The best shape of cluster for the Hubbard model on the square-octagon lattice at n = 3/8

Spin-½ electrons move on an infinite two-dimensional lattice with sites A, B, C and D in each cell. Each cell's bonds, with the far end's cell offset in brackets, are of two types:
  α (in squares): A–B, A–D, B–C, C–D
  β (between squares): A–C(1,0), B–D(0,1)
Each site has three bonds.

  H = −Σ_bonds t T_ij + Σ_sites U d_i,

with T_ij = Σ_σ (c†_iσ c_jσ + h.c.), n_i = n_i↑ + n_i↓ and d_i = n_i↑ n_i↓. Here t = 1 and U = 4. There are n = 3/8 electrons per site, or 3/2 per cell, and e is the ground-state energy per site.

Which of these clusters of five sites gives the highest lower bound on e? Sites are named by position, so B10 is site B of cell (1,0).
  (a) A00 A10 B10 C10 C20
  (b) A00 B00 A01 D01 C10
  (c) A00 B00 C00 B10 C10
  (d) A00 B00 C00 A01 D01
  (e) A00 B00 C00 D01 C10
  (f) A00 B00 C00 D00 D01

Bounds are rounded outwards (lower ones down, upper ones up), and a tiny safety margin can shift even round values. Gaps come from the printed numbers.

Averaging a ground state over the lattice's symmetries keeps its energy and gives equivalent terms equal means. All sites are equivalent. So if a cluster operator h has the same total coefficient, for each type of term, as one cell of H − μ Σ n_i, then 4e − 1.5μ = ⟨h⟩, which is at least the lowest level λ of h over all sectors of particle number and Sᶻ. Each bound has its own best μ, and a cluster's means refer to a mixture of the lowest states of h with the right density. A cell has four α bonds and two β bonds, so with the sites numbered as listed, equal weights are:
cluster | bonds | shape | weight of a bond (α, β) | of a site
(a) | α 23 34, β 14 25 | path | 2, 1 | 4/5
(b) | α 12 34, β 15 24 | path | 2, 1 | 4/5
(c) | α 12 23 45, β 15 | path | 4/3, 2 | 4/5
(d) | α 12 23 45, β 25 | tree | 4/3, 2 | 4/5
(e) | α 12 23, β 15 24 | tree | 2, 1 | 4/5
(f) | α 12 14 23 34, β 25 | 4-ring, one dangling site | 1, 2 | 4/5

Upper bounds come from trial states. Uncorrelated sites, filled at random so as to minimize just the on-site terms, have energy 0. A Hartree–Fock state with no appreciable local spins and about equal densities on all sites gives e ≤ −0.7947. Separate strips holding 11/12 of the bonds, in matrix-product states of bond dimension 120, give e ≤ −0.8137. A gap is the distance from a lower bound to −0.8137, relative to the energy 0.8137 gained over the uncorrelated sites.

Each bound is at its best μ. N lists the particle numbers in one optimal mixture, with uncertified probabilities.
cluster | equal weights | optimized weights | gap | N | seconds
(a) | −1.2384 | −1.0392 | 28% | 1 (0.125), 2 (0.875) | 0.1
(b) | −1.1361 | −1.0428 | 28% | 1 (0.125), 2 (0.875) | 0.2
(c) | −1.1471 | −1.0391 | 28% | 1 (0.125), 2 (0.875) | 0.2
(d) | −1.2141 | −1.0341 | 27% | 1 (0.125), 2 (0.875) | 0.2
(e) | −1.2674 | −1.0341 | 27% | 1 (0.125), 2 (0.875) | 0.2
(f) | −1.0974 | −1.0342 | 27% | 1 (0.125), 2 (0.875) | 0.2

Clusters (d) and (e) tie for best after optimization, while with equal weights (f) is best. More bonds do not settle it: (f) has 5, against 4 in (d). Reweighting helps (e) most, by 0.2333.

The weights of (b), at μ = −2.44, round to
  h = −2.41 T_12 − 1.59 T_34 − 0.38 T_15 − 1.62 T_24 + 3.33 d_1 + 6.06 d_2 + 1.45 d_3 + 4.98 d_4 + 0.18 d_5 + 2.31 n_1 + 3.21 n_2 + 1.36 n_3 + 2.55 n_4 + 0.33 n_5.
With 0, 1, 2, … electrons the lowest levels are about 0.00, −0.513, −0.511, −0.13, 0.40, 1.86, 4.02, 8.79, 15.24, 24.39, 35.52. The proved minimum gives e ≥ [−0.5128 − 2.44 × 1.5]/4 = −1.0432. A separate certificate, not shown, has less rounded coefficients, and its own minimum over all particle numbers gives −1.0428.

For (d), at μ = −2.42, h is the sum over rows of the coefficient times the average of the operators.
operators | equal share | mean at equal shares (uncertified) | optimized coefficient, rounded
T_ij on α bonds, total −4:
  T_12, T_23 | 2/3 | 0.76 | −3.17
  T_45 | 1/3 | 0.63 | −0.83
d_i, total 16:
  d_1, d_3 | 2/5 | 0.004 | 3.8
  d_2 | 1/5 | 0.09 | 7.69
  d_4 | 1/5 | 0.002 | 0.54
  d_5 | 1/5 | 0.05 | 3.97
n_i, total 9.68:
  n_1, n_3 | 2/5 | 0.21 | 2.56
  n_2 | 1/5 | 0.70 | 4.11
  n_4 | 1/5 | 0.18 | 0.75
  n_5 | 1/5 | 0.57 | 2.26
The terms that leave no choice add −2 T_25.
The levels are about 0.00, −0.506, −0.506, 0.21, 1.21, 3.11, 5.95, 9.14, 13.79, 22.44, 35.36. The proved minimum gives e ≥ [−0.5063 − 2.42 × 1.5]/4 ≥ −1.0341. Equal weights let ⟨n_2⟩ exceed ⟨n_4⟩ by 0.52, and the optimum brings both to about 0.38.

The gap 0.2204 of (d) splits among the terms of H by the difference of their uncertified means:
term | coefficient per site | mean in the bound | in the best trial state | part of the gap
T_ij on α bonds | −1 | 0.72992 | 0.65887 | 0.0711
T_ij on β bonds | −0.5 | 0.72285 | 0.41184 | 0.1555
d_i | 4 | 0.01432 | 0.01277 | −0.0062

Two shapes can share H, each adding its own λ. Pairing (d) with (f) gives −1.0336, and pairing it with (a), (b), (c) or (e) gains nothing at this precision.

Result: −1.0336 ≤ e ≤ −0.8137, a gap of 27%. The lower bound comes from pairing (d) with (f), by a separate certificate that is not shown. The best mean-field energy found, −0.7947, is too high by 0.0190 to 0.2389.

With U set to zero, the optimized bounds become (a) −1.1251, (b) −1.1251, (c) −1.1251, (d) −1.1251, (e) −1.1251 and (f) −1.1251, so now (a), (b), (c), (d), (e) and (f) tie for best.